Thermal correlation of the spin-½ Heisenberg ferromagnet on the sawtooth chain at T = 8

The infinite sawtooth chain has sites A and B in each cell (x). With a bare letter meaning cell 0, the bonds of type 1 are the translates of A–B and A–B(−1); those of type 2 are the translates of A–A(1). Each site has Pauli matrices σ = (X, Y, Z), and H is the sum of −σᵢ·σⱼ over bonds of type 1 and −(1/2) σᵢ·σⱼ over bonds of type 2. Bound ⟨Z₁Z₂⟩, where spin 1 is on A and spin 2 is on B, in any equilibrium state at temperature T = 8 that has all of H's symmetries.

Bounds are rounded outwards (lower ones down, upper ones up), unless marked "about". Gaps come from the printed numbers.

In equilibrium no local operator a can lower the free energy, which gives the energy–entropy balance ⟨a†[H,a]⟩/T ≥ ⟨a†a⟩ ln(⟨a†a⟩/⟨aa†⟩). The right side is convex, and so at least its tangent (1 + t)⟨a†a⟩ − c⟨aa†⟩ whenever c ≥ eᵗ.

Number the nearby sites 3 = B(−1), 4 = A(1), 5 = A(−1). Then [H, Z₁] = 2iY₁X₂ − 2iX₁Y₂ + 2iY₁X₃ − 2iX₁Y₃ + iY₁X₄ + iY₁X₅ − iX₁Y₄ − iX₁Y₅, and so on. Symmetry, with complex conjugation, reduces the averages needed below to m₁ = ⟨Z₁Z₂⟩, m₂ = ⟨Z₁Z₄⟩, m₃ = ⟨Z₂Z₃⟩ and m₄ = ⟨Z₂Z₅⟩. Each inequality is scaled to whole numbers.

For a lower bound:
a = X₂ − iY₁Z₂ has ⟨a†a⟩ = 2 − 2m₁, ⟨aa†⟩ = 2 + 2m₁ and ⟨a†[H,a]⟩ = −4 + 24m₁, and with t = −1/8, c = 23/26 gives −25 + 339m₁ ≥ 0.
So m₁ ≥ 25/339, about 0.074.

For an upper bound:
a = X₂ − X₁ + iY₁Z₂ − iZ₁Y₂ has ⟨a†a⟩ = 4 + 4m₁, ⟨aa†⟩ = 4 − 12m₁ and ⟨a†[H,a]⟩ = 16 + 42m₁ + 16m₂ + 4m₃ + 2m₄, and with t = 1, c = 11/4 gives 20 − 143m₁ + 8m₂ + 2m₃ + m₄ ≥ 0.
The positive operator (1 − X₁X₄)(1 − Y₁Y₄) gives 1 − 3m₂ ≥ 0.
Added with weights 1, 2, these make 22 − 143m₁ + 2m₂ + 2m₃ + m₄ ≥ 0. As no m exceeds 1 in size, m₁ ≤ 27/143, about 0.189.

Imposing this for every a on k connected sites, at 12 equally spaced t up to ±0.6875, with stationarity and positive density matrices on k + 1 sites, is a semidefinite program. Gaps are relative to a 14-site cluster's uncertified 0.11.
k | shapes of k sites | unknown averages | m₁ ≥ | m₁ ≤ | gap | time
1 | 2 | 2 | −0.002 | 0.334 | 305% | 0.3 s
2 | 2 | 5 | 0.075 | 0.139 | 58% | 0.2 s
3 | 4 | 28 | 0.097 | 0.128 | 28% | 2 s

At k = 3, the range is [−0.623, 0.334] without the balance inequalities, [0.097, 0.210] with only the negative t, [0.080, 0.128] with only the positive t, and [0.096, 0.131] with four t up to ±0.5625. Leaving out stationarity changes neither end by as much as 0.001. At other temperatures, with the t spaced to suit, it is [0.029, 0.032] at T = 32, [0.055, 0.064] at T = 16, [0.144, 0.232] at T = 4 and [0.182, 0.308] at T = 2.